Casimir bounds for Fe₅ as a sulfide-bridged cubane with a dangling site

Sites 1, 2 are Fe²⁺ (s = 2); sites 3, 4, 5 are Fe³⁺ (s = 5/2). H = Σ J Sᵢ·Sⱼ over 7 bonds (model values, cm⁻¹):
J = 250 on 4–5
J = 200 on 3–4
J = 100 on 1–2, 1–3, 1–4, 2–3, 2–4
Bound E₀, the lowest of its 5400 energies, by splitting H into solvable pieces.

Bounds are rounded outwards (lower ones down, upper ones up). Gaps, the slack and its shares come from the printed numbers.

If H is a sum of pieces, E₀ is at least the sum of their lowest eigenvalues. S(A) sums the spins on the sites A, so S(A)² = Σ s(s+1) + 2Σ Sᵢ·Sⱼ. Two such spins of sizes a and b, coupled to c (written a ⊗ b → c), have S(A)·S(B) = [c(c+1) − a(a+1) − b(b+1)]/2. Images are under (1 2).

Minimizing each bond, E₀ ≥ −100×2×(2 + 1) − 4×100×2×(5/2 + 1) − 200×(5/2)×(5/2 + 1) − 250×(5/2)×(5/2 + 1) = −7337.5. That would need S₄·S(1,2,3,5) = −2×7 − 2×8.75 = −31.5, below its minimum −25.

A star is a site with some of its neighbours. A linear program shares the couplings among stars:
  100 S₄·S(1,3,5) ≥ −100×(5/2)×(7 + 1) = −2000; likewise S₄·S(2,3,5)
  50 S₁·S(2,3) ≥ −50×2×(9/2 + 1) = −550; likewise S₂·S(1,3)
  50 S₃·S(1,2) ≥ −50×(5/2)×(4 + 1) = −625
  50 S₄·S₅ ≥ −50×(5/2)×(5/2 + 1) = −437.5
Pairs in several pieces get their full J: 2×50 = 100 on 1–2, 1–3; 2×100 = 200 on 3–4; 2×100 + 50 = 250 on 4–5 (and pairs equivalent by symmetry). So E₀ ≥ −2×2000 − 2×550 − 625 − 437.5 = −6162.5. No weights do better: ⟨Sᵢ·Sⱼ⟩ = −4.75 on 1–2; −6.25 on 1–3, 2–3, 3–4; −5 on 1–4, 2–4; −8.75 on 4–5 obeys all such inequalities at this energy. But it makes S(1,2,3,4)² = 29.5 + 2×(−4.75 − 3×6.25 − 2×5) = −37.5, below its minimum 0.

Adding triangles and tetrahedra:
  50 S(1,2,3,4)² ≥ 0
  100 S₄·S(3,5) ≥ −100×(5/2)×(5 + 1) = −1500
  150 S₄·S₅ ≥ −150×(5/2)×(5/2 + 1) = −1312.5
Pairs in several pieces get their full J: 2×100 = 200 on 3–4; 150 + 100 = 250 on 4–5. Subtract the squares' s(s+1) terms, 100×6 + 100×8.75 = 1475. So E₀ ≥ −1500 − 1312.5 − 1475 = −4287.5. Bicliques such as S(1,2)·S(3,4) gain nothing.

S(A)², S(B)² and S(A)·S(B) commute, so mixed pieces are solvable too, bonded or not:
  100 S₄·S(1,2,3,5) + 25 S(1,2,3,5)² is least at 5/2 ⊗ 5 → 5/2: 100×(−15) + 25×30 = −750
  −50 S₅·S(1,2,3) + 25 S(1,2,3)² is least at 5/2 ⊗ 5/2 → 5: −50×6.25 + 25×8.75 = −93.75
  100 S₄·S(3,5) ≥ −100×(5/2)×(5 + 1) = −1500
  50 S₄·S₅ ≥ −50×(5/2)×(5/2 + 1) = −437.5
Pairs in several pieces get their full J: 2×50 = 100 on 1–2, 1–3; 50 − 50 = 0 on 1–5, 3–5; 2×100 = 200 on 3–4; 2×100 + 50 = 250 on 4–5. Subtract the squares' s(s+1) terms, 75×8.75 + 100×6 = 1256.25. So E₀ ≥ −750 − 93.75 − 1500 − 437.5 − 1256.25 = −4037.5.

Any state's mean energy bounds E₀ from above. A collinear state with 2, 4 down frustrates 1–3, 2–4 and gives −1562.5 − 1250 − 2×500 − 400 + 2×500 = −3212.5. In a coupled state Sᵢ acts as gᵢS(A) (projection theorem), with g = 1 at first. Joining A to B adds the energy K times the product S(A)·S(B), where K = Σ J gᵢgⱼ over the bonds between them:
  Align S(3,5) to 5: g = 1/2.
  S₁ with S₂, 2 ⊗ 2 → 0: product (0 − 6 − 6)/2 = −6, K = 100, energy −600.
  S(3,5) with S₄, 5 ⊗ 5/2 → 5/2: product (8.75 − 30 − 8.75)/2 = −15, K = 200×(1/2) + 250×(1/2) = 225, energy −3375.
So E₀ ≤ −600 − 3375 = −3975, with S = 5/2 carried by S(3,4,5).

method | certified E₀ | relative gap to −3979.2
7 bonds | ≥ −7337.5 | 84%
+ 23 stars | ≥ −6162.5 | 55%
+ 5 triangles and tetrahedra | ≥ −4287.5 | 7.7%
+ 3 bicliques | ≥ −4287.5 | 7.7%
4 pieces as above | ≥ −4037.5 | 1.5%
SDP, ⟨O†O⟩ ≥ 0 for O linear in the spins (7 moments, <0.1 s) | ≥ −4537.6 | 14%
SDP, O quadratic (41 moments, <0.1 s) | ≥ −3985.6 | 0.16%
collinear | ≤ −3212.5 | 19%
coupled | ≤ −3975.0 | 0.11%
diagonalization (blocks ≤ 95, <0.1 s) | −3979.3 to −3979.2 | 0

Uncertified ⟨Sᵢ·Sⱼ⟩, averaged over images, in the ground state (coupled state in brackets): −6.00 (−6.00) on 1–2, 0.00 (0.00) on 1–3, 0.00 (0.00) on 1–4, −7.32 (−7.50) on 3–4, −7.66 (−7.50) on 4–5. The last split's slack, −3979.2 + 4037.5 = 58.3, divides among its pieces by how far their means in that state (from unrounded correlations) exceed their minima:
piece | mean | minimum | share with images
50 S₄·S₅ | −383 | −437.5 | 93%
100 S₄·S(3,5) | −1498.1 | −1500 | 3%
100 S₄·S(1,2,3,5) + 25 S(1,2,3,5)² | −749.05 | −750 | 2%
−50 S₅·S(1,2,3) + 25 S(1,2,3)² | −92.80 | −93.75 | 2%

Diagonalization finds S = 5/2 for the ground state. It puts other total spins, led by 3/2, above −3959.3, so at least 19.9 cm⁻¹ higher.